Delsarte–Yudin bounds for 96 particles on the sphere S²² with the Riesz repulsion 1/r²

N = 96 classical particles lie on the unit sphere in ℝ²³, and r is the chord between two. The energy E sums 1/r² over all 4560 pairs, and E₀ is its minimum.

Bounds are rounded outwards (lower ones down, upper ones up). Gaps come from the printed bounds.

With t = x·y = 1 − r²/2, a pair has f(t) = 1/(2 − 2t). The zonal polynomials of S²² are P₁ = t, P₂ = (23t² − 1)/22, P₃ = (25t³ − 3t)/22, P₄ = (225t⁴ − 50t² + 1)/176, … By the addition theorem, each structure factor S_k = 1 + (1/48) Σ_pairs P_k(t) is a sum of squares. For h = Σ c_k P_k,
E = 4608 c₀ − 48 h(1) + Σ_pairs (f − h) + 48 Σ_(k≥1) c_k S_k,
so E₀ ≥ 4608 c₀ − 48 h(1) if h ≤ f and c₁, c₂, … ≥ 0.

Where should h touch f? The uniform moments are ⟨t^j⟩ = 0, 1/23, 0, 3/575, … If S₁ to S_m vanished, a particle's 95 partners would have Σ t^j = 96⟨t^j⟩ − 1 = −1, 73/23, −1, −287/575, … up to j = m. Rule m, the Gauss or Radau quadrature for these sums, puts w partners at each root t of a polynomial. As f's derivatives are nonnegative, its Hermite interpolant there is an h ≤ f. Each has c_k ≥ 0, and proves E₀ ≥ 48 Σ w f. The last column is the rule's own 1 + Σ w P_(m+1)(t), which no real configuration can make negative. All entries are calculated from the unrounded t and w.
m | polynomial | t (w) | f(t) | lower bound | S_(m+1)
1 | 95t + 1 | −0.011 (95) | 0.4948 | 2256.2 | −3.3
2 | (t + 1)(1081t − 25) | −1 (3.12), 0.023 (91.88) | 0.2500, 0.5118 | 2294.7 | −2.4
3 | 828t² + 253t − 25 | −0.384 (18.3), 0.079 (76.7) | 0.3612, 0.5427 | 2315.15 | 1.2
At m = 4 the rule needs w = −5.9 at t = −1. Rule 3 has S₅ = 1.3, S₆ = 0.94, S₇ = 0.95, S₈ = 1.0, S₉ = 1.0, and nothing negative up to k = 16, so by duality those degrees add nothing.

For an explicit h of degree 3, round the nodes to −0.4, −0.4, 0.1, 0.1 (doubled where h is tangent). Calculated unrounded and shown to 5 decimals, f's divided differences are
order 0: 0.35714, 0.35714, 0.55556, 0.55556
order 1: 0.2551, 0.39683, 0.61728
order 2: 0.28345, 0.44092
order 3: 0.31494
h = 0.35714 + 0.2551(t + 0.4) + 0.28345(t + 0.4)² + 0.31494(t + 0.4)²(t − 0.1)
= 0.4995 + 0.50705t + 0.50391t² + 0.31494t³
= 0.52141 + 0.54485 P₁ + 0.482 P₂ + 0.27715 P₃.
Here f − h = (t + 0.4)²(t − 0.1)² f⁽⁴⁾(ξ)/24 ≥ 0, h(1) = 1.8254 and E₀ ≥ 2315.0.

The best of 275 numerical descents has, numerically, 30 kinds of site, with t from −0.595 to 0.255. Its verified energy gives 2315.15 ≤ E₀ ≤ 2317.22. Random positions average 2394.00, so the correlation energy (the amount that the upper bound saves) is 76.78. Relative to the correlation energy, the gap is 79% at degree 1, 29% at 2 and 2.7% at 3.

Of the remaining gap of 2.07, Σ (f − h) supplies 91.4% (all shares are uncertified, and from unrounded values). Here the trial's pairs are assigned to the relaxed optimum's nearest shell in t:
r | partners, relaxed | partners, trial | share of gap
1.357 | 76.7 | 80.02 | 67.9%
1.664 | 18.3 | 14.98 | 23.5%
The S_k supply 8.6%. Forbidding P_k at degree 3 adds the last column to the relative gap. A 0 means zero within the solvers' tolerance.
k | c_k | relaxed S_k | trial S_k | share of gap | loss
1 | 0.542 | 0 | 1.8×10⁻⁸ | under 0.1% | 863%
2 | 0.474 | 0 | 0.0023 | 2.6% | 77%
3 | 0.271 | 0 | 0.0095 | 6.0% | 27%

No slack term can exceed the gap, so a ground state has every r ≥ 0.52 (by interval bounds on the last f − h; the trial's least is 1.221) and S₁ ≤ 2.07/(48c₁) ≤ 0.080, or |Σx| ≤ 2.8.